Frenkel–Kontorova chain in the potential 0.6(1 − cos x)

An infinite classical chain has atoms at real positions xᵢ, measured as phases of the substrate (radians in H), and H = Σ [W(xᵢ₊₁ − xᵢ) + V(xᵢ)], with W(d) = (d − a)²/2 and V(x) = 0.6(1 − cos x). Bound the least energy per site, E₀, over all configurations and mean spacings, for a = 50°, 60°, 90°, 110°, 130° and 175°.

Bounds are rounded outwards (lower ones down, upper ones up). Gaps come from the printed bounds.

Give the link from x to y the energy W(y − x) + (V(x) + V(y))/2 + u(y) − u(x). For any bounded u the last two terms telescope, so the cheapest link bounds E₀ from below. The symmetry (x, y) → (−y, −x) allows an odd u, so take u = Σ bₘ sin mx, with m = 1 to n. A linear program chooses the bₘ, and interval arithmetic on a refined grid, with a bound on the curvature between its points, proves each minimum. By periodicity only |y − x − a| ≤ π matters.

For a = 50°, the trial state, from a search of periodic ones, has every x = 0°. It gives E₀ ≤ 0.38078, while states with mean steps of 51.4° and 60° lie 29% and 39% higher (such comparisons use unrounded energies, and omit rivals with periods over 7 sites, which can lie closer or slightly lower). With u = 0 a cheapest link runs from about −22° to 22°, and changes sin x by 0.75, which a chain cannot do on average. Percentages are relative to the upper bound.

n | bₘ | lower bound | gap
0 | – | 0.0491 | 87%
1 | 0.64 | 0.3570 | 6.2%
2 | 0.727, 0.071 | 0.38076 | 0.0053%

For a = 60°, the trial state takes x = 7.9°, 28.4°, 65.3°, 133.5°, 226.5°, 294.7°, 331.6°, 352.1° and repeats 360° further on, a mean step of 45°. It gives E₀ ≤ 0.50027, while states with mean steps of 51.4° and 60° lie 0.31% and 2.8% higher. With u = 0 a cheapest link runs from about −26° to 26°, and changes sin x by 0.88.

n | bₘ | lower bound | gap
0 | – | 0.0704 | 86%
1 | 0.52 | 0.4244 | 15%
2 | 0.54, 0.06 | 0.4813 | 3.8%
3 | 0.5442, 0.0599, 0.0116 | 0.49386 | 1.3%
5 | not listed | 0.49911 | 0.23%
8 | not listed | 0.49999 | 0.056%

For a = 90°, the trial state takes x = −34.1°, 34.1°, 121.6°, 238.4° and repeats 360° further on, a mean step of 90°. It gives E₀ ≤ 0.55470, while states with mean steps of 72° and 102.9° lie 5.6% and 6.1% higher. With u = 0 a cheapest link runs from about −40° to 40°, and changes sin x by 1.3. A step is skipped if the linear program's unrounded optimum gains under 0.1% on the step before.

n | bₘ | lower bound | gap
0 | – | 0.155 | 72%
1 | 0.3 | 0.5113 | 7.8%
2 | 0.3000, 0.0232 | 0.55358 | 0.20%
3 | – | gains under 0.1% | –
5 | – | gains under 0.1% | –
8 | – | gains under 0.1% | –

For a = 110°, the trial state has 10 relaxed values of x (not listed) and repeats 1080° further on, a mean step of 108°. It gives E₀ ≤ 0.56630, while states with mean steps of 102.9° and 120° lie 0.85% and 2.8% higher. With u = 0 a cheapest link runs from about −49° to 49°, and changes sin x by 1.5.

n | bₘ | lower bound | gap
0 | – | 0.228 | 60%
1 | 0.21 | 0.5335 | 5.8%
2 | 0.2079, 0.0176 | 0.56406 | 0.40%
3 | – | gains under 0.1% | –
5 | not listed | 0.56600 | 0.053%

For a = 130°, the trial state has 14 relaxed values of x (not listed) and repeats 1800° further on, a mean step of 128.6°. It gives E₀ ≤ 0.57242, while states with mean steps of 120° and 144° lie 1.7% and 5.6% higher. With u = 0 a cheapest link runs from about −58° to 58°, and changes sin x by 1.7.

n | bₘ | lower bound | gap
0 | – | 0.311 | 46%
1 | 0.14 | 0.5454 | 4.7%
2 | 0.1369, 0.0170 | 0.56872 | 0.65%
3 | 0.1386, 0.0167, 0.0040 | 0.57041 | 0.35%
5 | not listed | 0.57220 | 0.038%

For a = 175°, the trial state takes x = 81.5°, 278.5° and repeats 360° further on, a mean step of 180°. It gives E₀ ≤ 0.55914, while states with mean steps of 154.3° and 205.7° lie 15% and 29% higher. With u = 0 a cheapest link runs from about −79° to 79°, and changes sin x by 2.0.

n | bₘ | lower bound | gap
0 | – | 0.5295 | 5.3%
1 | 0.013 | 0.55505 | 0.73%
2 | 0.0020, 0.0377 | 0.55891 | 0.041%

The lower bounds took 6 s.